Particular solutions in a convex quadrilateral

The vertices are A(0, 0), B(6, 2), C(2, 4) and D(1, 4), anticlockwise. Enclose the lowest eigenvalues of the continuum −∇² with hard walls.

Bounds are rounded outwards (lower ones down, upper ones up), and the relative error ε is rounded up.

In polar coordinates about a corner, with θ = 0 on the next side and continuous across the polygon, write [ν] = J_ν(1.39r) sin νθ. If ν is a multiple of 180°/angle, this vanishes on both adjacent sides. The sum u of the terms below solves −∇²u = 1.39²u exactly, and is fitted to be small on the walls. Every fit starts from an accurate finite-element estimate of the level.

corner | angle | terms | r, θ at (2.2, 2.2) | value there
A | 57.53° | 3.04[3.129] + 0.85[6.258] | 3.111, 26.6° | 1.306
B | 45° | −1.51[4] | 3.805, 23.6° | −0.602
C | 153.43° | 0.71[1.173] − 0.54[2.346] − 0.62[3.519] − 0.07[4.693] + 0.29[5.866] | 1.811, 96.3° | 0.510
D | 104.04° | −0.41[1.730] − 0.25[3.460] − 0.05[5.190] | 2.163, 47.7° | −0.214

side | u at its midpoint, corner by corner | proved bound on its size along the side
AB | −0.0093 + 0.0155 = 0.0062 | 0.018
BC | −0.0554 + 0.0526 = −0.0028 | 0.015
CD | 0.0729 − 0.0537 = 0.0192 | 0.020
DA | 0.022 − 0.037 = −0.015 | 0.023

On the disc of radius 1.35 about (2.2, 2.2), the angular mean of u is 1.000 J₀(1.39r), whose square integrates to 1.000²π×1.35²(J₀² + J₁²), with J₀ = 0.295 and J₁ = 0.582 at the rim. So ‖u‖ ≥ 1.56. Then ε = (wall maximum)√area/‖u‖ ≤ 0.023√12/1.56 ≤ 0.052, and Moler–Payne puts a level between 1.39²/(1 ± ε), in [1.83, 2.04]. It is λ₁, since finite elements prove λ₂ ≥ 4.02. Longer sums, with the wavenumber refitted, give:

terms | relative error ε | lower | upper | time
16 | 0.038 | 1.86 | 2.02 | 0.2 s
24 | 0.0020 | 1.9405 | 1.9484 | 0.2 s
32 | 0.00025 | 1.94398 | 1.94496 | 0.3 s
40 | 0.00011 | 1.94425 | 1.94469 | 0.3 s
48 | 4.1×10⁻⁵ | 1.94438 | 1.94455 | 0.3 s

With one corner left out and all 32 terms placed at the others, ε is 0.025 without C (ν = 1.173), 0.0068 without B (ν = 4), 0.0061 without A (ν = 3.129) and 0.0032 without D (ν = 1.730).

Higher levels are enclosed in the same way, and numbered by finite-element bounds on their neighbours.

level | the one before ≤ | the next ≥ | ε, 48 terms | enclosure
2 | 1.95 | 4.97 | 2.3×10⁻⁵ | 4.06277 to 4.06296
3 | 4.07 | 6.77 | 0.00011 | 5.0272 to 5.0284
4 | 5.03 | 8.07 | 0.00011 | 6.8809 to 6.8825